Inner projections for two electrons in a three-dimensional trap, with truncated Coulomb repulsion

Two electrons in ℝ³ have H = ½(p₁² + p₂² + r₁² + r₂²) + V in oscillator units, with V = 10/(0.5 + r) at distance r. E is the lowest level with relative angular momentum 4 (a singlet) and an unexcited centre of mass.

Bounds are rounded outwards (lower ones down, upper ones up). Gaps come from the printed numbers.

Write the state as f(r) times the free r⁴ exp(−r²/4). On f, H = 7 + K + V, and means ⟨…⟩ have the weight r¹⁰ exp(−r²/2). Here Krᵏ = k rᵏ − k(k + 9) rᵏ⁻², so Kr² = −22 + 2r² and Kr³ = −36r + 3r³. Its levels are 0, 2, 4, 6, … ⟨Krᵏ⟩ = 0 and ⟨r⟩ = μ = (256/63)√(2/π) ≈ 3.242198 give ⟨r²⟩ = 11, ⟨r³⟩ = 12μ, ⟨r⁴⟩ = 143, ⟨r⁵⟩ = 168μ, ⟨r⁶⟩ = 2145 and ⟨r⁷⟩ = 2688μ.

Schwarz's inequality gives V ≥ |g⟩⟨g|/⟨g²/V⟩ for any g. Choosing g = (K − ε)f makes this weaker repulsion solvable: it lifts as many of K's levels above ε as the quadratic form G = ⟨fg⟩ + ⟨g²/V⟩ has negative directions. Try f = 1, with Kf = 0 and 1/V = (0.5 + r)/10:
⟨(0.5 + r)f²⟩ = ⟨1/2 + r⟩ = 1/2 + μ.
So G ≈ 0.37422ε² − ε, negative from 0 to 2.672. K's next level is 2, so this proves only E − 7 ≥ 2.

At ε = 2.642, two levels must be lifted:
f = 1 − 0.066r² − 0.0044r³
g = −1.19 + 0.1584r + 0.042372r² − 0.0015752r³
⟨fg⟩ ≈ −0.1403
⟨g²/V⟩ ≈ 0.04674;
f = 1 + 0.18r² − 0.0057r³
g = −6.602 + 0.2052r − 0.11556r² − 0.0020406r³
⟨fg⟩ ≈ ⟨−6.602 + 0.2052r − 1.30392r² + 0.0725268r³ − 0.0219704r⁴ + 0.000291384r⁵ + 0.0000116314r⁶⟩ ≈ −20.4162
⟨g²/V⟩ ≈ ⟨2.17932 + 4.22317r − 0.192548r² + 0.155772r³ − 0.00142234r⁴ + 0.00127525r⁵ + 0.0000473705r⁶ + 4.16405×10⁻⁷r⁷⟩ ≈ 20.4106.
G ≈ [[−0.09356, 0.00189], [0.00189, −0.0056]] is negative definite, so E − 7 ≥ 2.642. Bazley's projection on 1, 2, 4, 8 and 16 of K's eigenfunctions gives 2.000, 2.64257, 2.642701, 2.6427366 and 2.64273911.

Building f from the first n of 1, r², r³, …, with Rayleigh–Ritz in the same, encloses E − 7. Gaps are relative to V's shift of this level, about 2.64.
n | lower | upper | gap | time
2 | 2.64257 | 2.64301 | 0.017% | 8 ms
3 | 2.64268 | 2.64279 | 0.0042% | 10 ms
4 | 2.642729 | 2.642744 | 0.00057% | 10 ms
6 | 2.64273886 | 2.64273932 | 1.7×10⁻⁵% | 20 ms
8 | 2.642739199 | 2.642739222 | 8.7×10⁻⁷% | 30 ms
So 9.642739199 ≤ E ≤ 9.642739222.